⁵¹Cr in the f7/2–p3/2 shell model with a contact force, spin 5/2

⁵¹Cr is modelled as four protons and seven neutrons outside an inert ⁴⁰Ca core, in the finite basis of the orbits 0f7/2 and 1p3/2 at ε = 0 and 2.1 MeV. They interact only through the contact force −C b³ δ(r₁ − r₂), for oscillator orbitals of length b, with C = 100 MeV for pairs of isospin 0 and 80 MeV for isospin 1. Bound E, the lowest of the 2,995 levels with spin I = 5/2.

After allowing for any numerical error, bounds are rounded outwards (lower ones down, upper ones up). Gaps come from the printed numbers.

Diagonal elements of the interaction V, in MeV:
f7/2–f7/2, J = 0…7: −3.89, −2.55, −0.93, −1.20, −0.45, −1.14, −0.23, −1.98
f7/2–p3/2, J = 2…5: −0.94, −1.04, −0.09, −1.83 (T = 0) and −1.13, 0, −0.35, 0 (T = 1)
p3/2–p3/2, J = 0…3: −2.88, −2.16, −0.58, −2.16
Between J = 0 pairs in f7/2, p3/2, V ≈ [−3.89, −1.55; −1.55, −2.88].

Average over all determinants of protons (f7/2)⁴, neutrons (f7/2)⁷. Pair counts times means of the unrounded V, isospin 0 then 1, are 15.75·(−1.6214) + 39.25·(−0.5559) for f7/2–f7/2. With Σε = 0, this centroid, taken without regard to spin, is −47.36.

H is the sum over 55 pairs of V + (ε₁ + ε₂)/10, whose lowest eigenvalues, with their (J, T), are at least −4.883 (0, 1), −3.289 (1, 0), −2.390 (3, 0) and −2.235 (5, 0). So E ≥ 55·(−4.883) ≥ −268.57. By Sasaki's bound one pair state holds at most (11 − 1)/2 = 5 pairs, so filling the multiplets gives E ≥ 15·(−4.883) + 15·(−3.289) + 25·(−2.390) ≥ −182.33.

Minimizing ⟨H⟩ over two-body density matrices that obey necessary conditions gives a lower bound. Coupled to good angular momentum, the matrix has 30 entries, with ⟨I²⟩ = 35/4 (which fixes the spin only on average) and ⟨T²⟩ ≥ 15/4. D, Q and G require ⟨O†O⟩ ≥ 0 for O = aa, a†a† and a†a, and T1 and T2 require ⟨O†O + OO†⟩ ≥ 0 for a†a†a† and a†a†a, in blocks labelled by the rank and isospin of O. Where a row's optimum clearly violates a block not yet imposed, one is named. The last row gives up isospin averaging, to fix exactly Z = 4 valence protons.
conditions | blocks, largest size | E ≥ | gap | violated eigenvalue | time
D | 12, 3 | −187.87 | 3016% | G(1, 0): −6.4 | 10 ms
DQ | 24, 3 | −184.46 | 2940% | G(1, 0): −4.5 | 20 ms
DG | 28, 4 | −66.23 | 318% | T2(5/2, 1/2): −0.25 | 20 ms
DQG | 40, 4 | −66.23 | 318% | T2(5/2, 1/2): −0.25 | 30 ms
+T1 | 58, 12 | −63.34 | 254% | T2(1/2, 1/2): −0.14 | 60 ms
+T2 | 79, 34 | −58.52 | 147% | – | 0.3 s
+sharp Z | 86, 68 | −56.89 | 111% | – | 2 s
From above, diagonalization (27,709 states, 9.7 s) gives −51.87. So −56.89 ≤ E ≤ −51.87 MeV, with the lower bound from the +sharp Z row, whose own certificate isn't printed. Gaps to that upper bound are shares of 4.51 MeV, the trial state's gain below the centroid.

In the trial state, the DQG certificate's squares make up its gap of 14.36 MeV (G 72%, D 28%). Of its 16 G blocks, these matter most. Listed, from unrounded values, are the lowest eigenvalue at the DQ optimum, the MeV lost if the block is dropped, its squares' value in the trial state, and the main transitions in its leading square.
block | eigenvalue | loss | value | transitions
(3, 0) | −4.50 | 7.7 | 1.96 | 70% f7/2→f7/2, 22% p3/2→f7/2, 5% f7/2→p3/2
(5, 0) | −2.41 | 4.3 | 1.81 | 84% f7/2→f7/2, 12% p3/2→f7/2, 4% f7/2→p3/2
(2, 0) | −2.41 | 3.6 | 1.06 | 70% p3/2→f7/2, 22% f7/2→p3/2, 7% f7/2→f7/2
(1, 1) | −1.59 | 2.6 | 2.37 | 54% f7/2→f7/2, 46% p3/2→p3/2
(3, 1) | −1.17 | 0.91 | 1.32 | 44% p3/2→p3/2, 34% f7/2→f7/2, 17% p3/2→f7/2
(1, 0) | −4.50 | 0.84 | 0.22 | 97% p3/2→p3/2
(2, 1) | −0.49 | 0.66 | 1.02 | 39% p3/2→f7/2, 37% f7/2→f7/2, 15% p3/2→p3/2
(4, 0) | −2.41 | 0.16 | 0.20 | 79% p3/2→f7/2, 20% f7/2→p3/2

The orbits' occupations (uncertified), and the number of pairs in the fullest J = 0 isotriplet:
optimum | f7/2 | p3/2 | pairs
DQ | 7.00 | 4.00 | 33.29
DQG | 8.68 | 2.32 | 3.56
+T1 | 9.43 | 1.57 | 3.69
+T2 | 10.16 | 0.84 | 2.94
diagonalization | 10.41 | 0.59 | 2.00

The lowest level of each of these spins, with the same H, has these two lower bounds and upper bound:
I | DQG | +T2, proton number fixed exactly | E ≤
1/2 | −66.57 | −57.28 | −51.06
3/2 | −66.44 | −57.14 | −52.96
5/2 | −66.23 | −56.89 | −51.87
7/2 | −65.94 | −56.56 | −54.49
9/2 | −65.56 | −56.12 | −51.95
11/2 | −65.09 | −55.57 | −51.97
13/2 | −64.53 | −54.89 | −50.39
These figures can't order I = 1/2, 3/2, 5/2, 9/2, 11/2 or 13/2 against I = 7/2. A mixture of the I = 3/2 and 7/2 trial states has the same ⟨I²⟩ as I = 5/2 and an energy of at most −53.59, so no further positivity condition could lift that spin's bound above that energy.